Completing the square for H₆⁵⁺ as a 3-pointed star

Nuclei 1–3 (charge 1) are at height z = 0, 0.48 from the z axis, at azimuths 0°, 120° and 240°; nuclei 4–6 (charge 1) are at height z = 0, 0.88 from the z axis, at azimuths 60°, 180° and 300°. They are held fixed. An electron in ℝ³, at distances r₁, …, r₆ from them, has H = −½Δ − 1/r₁ − … − 1/r₆ in atomic units. We bound its ground energy E from below by an inequality that holds point by point.

Bounds are rounded outwards (lower ones down, upper ones up). Gaps, and the percentages of them closed, come from the printed numbers.

For any real vector field F, ‖∇ψ + Fψ‖² ≥ 0 shows that E is at least the infimum of W = V + ½div F − ½|F|², V being H's potential. With unit vectors uᵢ pointing away from the nuclei, div uᵢ = 2/rᵢ. So F = u₁ + u₂ + u₃ + u₄ + u₅ + u₆ cancels V exactly, but reaches |F| = 6 far away and proves only E ≥ −18.

The point group D₃h makes the sites within {1–3} and {4–6} equivalent. The distances are
site | to 1 | to 2 | to 3 | to 4 | to 5 | to 6
1 | 0 | 0.831 | 0.831 | 0.763 | 1.36 | 0.763
4 | 0.763 | 0.763 | 1.36 | 0 | 1.52 | 1.52

Keep those cusps but let F = Σ fᵢuᵢ weaken with tᵢ = rᵢ/(rᵢ + 0.8). Then V + ½div F = Σ [(fᵢ − Zᵢ)/rᵢ + ½uᵢ·∇fᵢ], Zᵢ being the charges. Tuning the coefficients, and then searching among round ones nearby, gives
f₁ = 1 − 2.4t₁ − 0.5t₁² + 1.6t₁(t₂+t₃) + 1.3t₁(t₄+t₆) + 0.7t₁t₅,
f₄ = 1 − t₄ − 3.7t₄² + 0.3t₄(t₁+t₂) − t₄t₃ + 0.3t₄(t₅+t₆),
and the others by symmetry. Far away every t is 1, so Σ fᵢ = 3×4.6 + 3×(−3.5) = 3.3 and W = −5.445. At some nearer points, in floating point, with W from the two rounded columns before it:
point | all tᵢ | all fᵢ | V + ½div F | ½F² | W
centroid | 0.38 0.38 0.38 0.52 0.52 0.52 | 1.13 1.13 1.13 −0.45 −0.45 −0.45 | −5.957 | 0.000 | −5.957
midway 1–4 | 0.32 0.47 0.57 0.32 0.64 0.59 | 1.23 1.21 1.23 0.30 −0.96 −0.82 | −5.064 | 0.784 | −5.848
midway 1–2 | 0.34 0.34 0.47 0.44 0.56 0.56 | 1.15 1.15 1.11 −0.15 −0.61 −0.61 | −5.829 | 0.097 | −5.926
midway 1–5 | 0.46 0.34 0.34 0.55 0.46 0.55 | 1.11 1.14 1.14 −0.58 −0.20 −0.58 | −5.870 | 0.060 | −5.930
midway 4–5 | 0.50 0.05 0.50 0.49 0.49 0.62 | 1.01 1.04 1.01 −0.37 −0.37 −0.72 | −5.465 | 0.001 | −5.466
At a nucleus W stays finite, but can depend on the direction of approach: −5.77 ± 0.43 at 1 and −5.22 ± 0.13 at 4. The lowest value that a search finds is −6.224, at the distances 0.39, 0.86, 0.86, 0.85, 1.3, 0.85 from the nuclei. Points prove nothing between them, so interval arithmetic covers space, up to symmetry, with about 90000 boxes, and proves W ≥ −6.23 in all of them and beyond. Hence E ≥ −6.23.

W is concave in the coefficients, so tuning them is a convex problem. The proved floors below come from unrounded coefficients, tuned with a penalty on their size and a margin far away to spare boxes; the last column is the optimum without those, on sample points and uncertified. If ten million boxes give no proof, the penalty is raised, and the table counts only the last try. Gaps are measured from the top of −6.01076 ≤ E ≤ −6.00991, which 19 Sturmian shells give in 2.3 s.
terms in fᵢ | coefficients | E ≥ | gap/(−E) | boxes | time | optimum
tᵢ | 2 | −8.34 | 39% | 3000 | 0.5 s | −8.31
up to tᵢ² | 4 | −7.11 | 18% | 60000 | 0.5 s | −7.09
up to tᵢ⁴ | 8 | −6.62 | 10% | 4000000 | 5.7 s | −6.55
up to tᵢ², tᵢtⱼ | 10 | −6.094 | 1.4% | 2000000 | 7.3 s | −6.088
up to tᵢ³, tᵢtⱼ | 12 | −6.054 | 0.73% | 2000000 | 7.5 s | −6.053
up to tᵢ⁴, tᵢtⱼ, tᵢ²tⱼ, tᵢtⱼ² | 26 | −6.027 | 0.28% | 7000000 | 31 s | −6.018

From the optimum −7.09, two more powers of tᵢ close 50% of the gap, and the products tᵢtⱼ instead close 93%. Leaving out one product and its symmetric partners lowers the optimum −6.088 to −6.173 for t₁t₄ (0.763 apart), −6.119 for t₄t₅ (1.52 apart) and −6.109 for t₁t₂ (0.831 apart), but widens the fourth row's optimal gap by under a fifth for t₁t₅ (1.36 apart).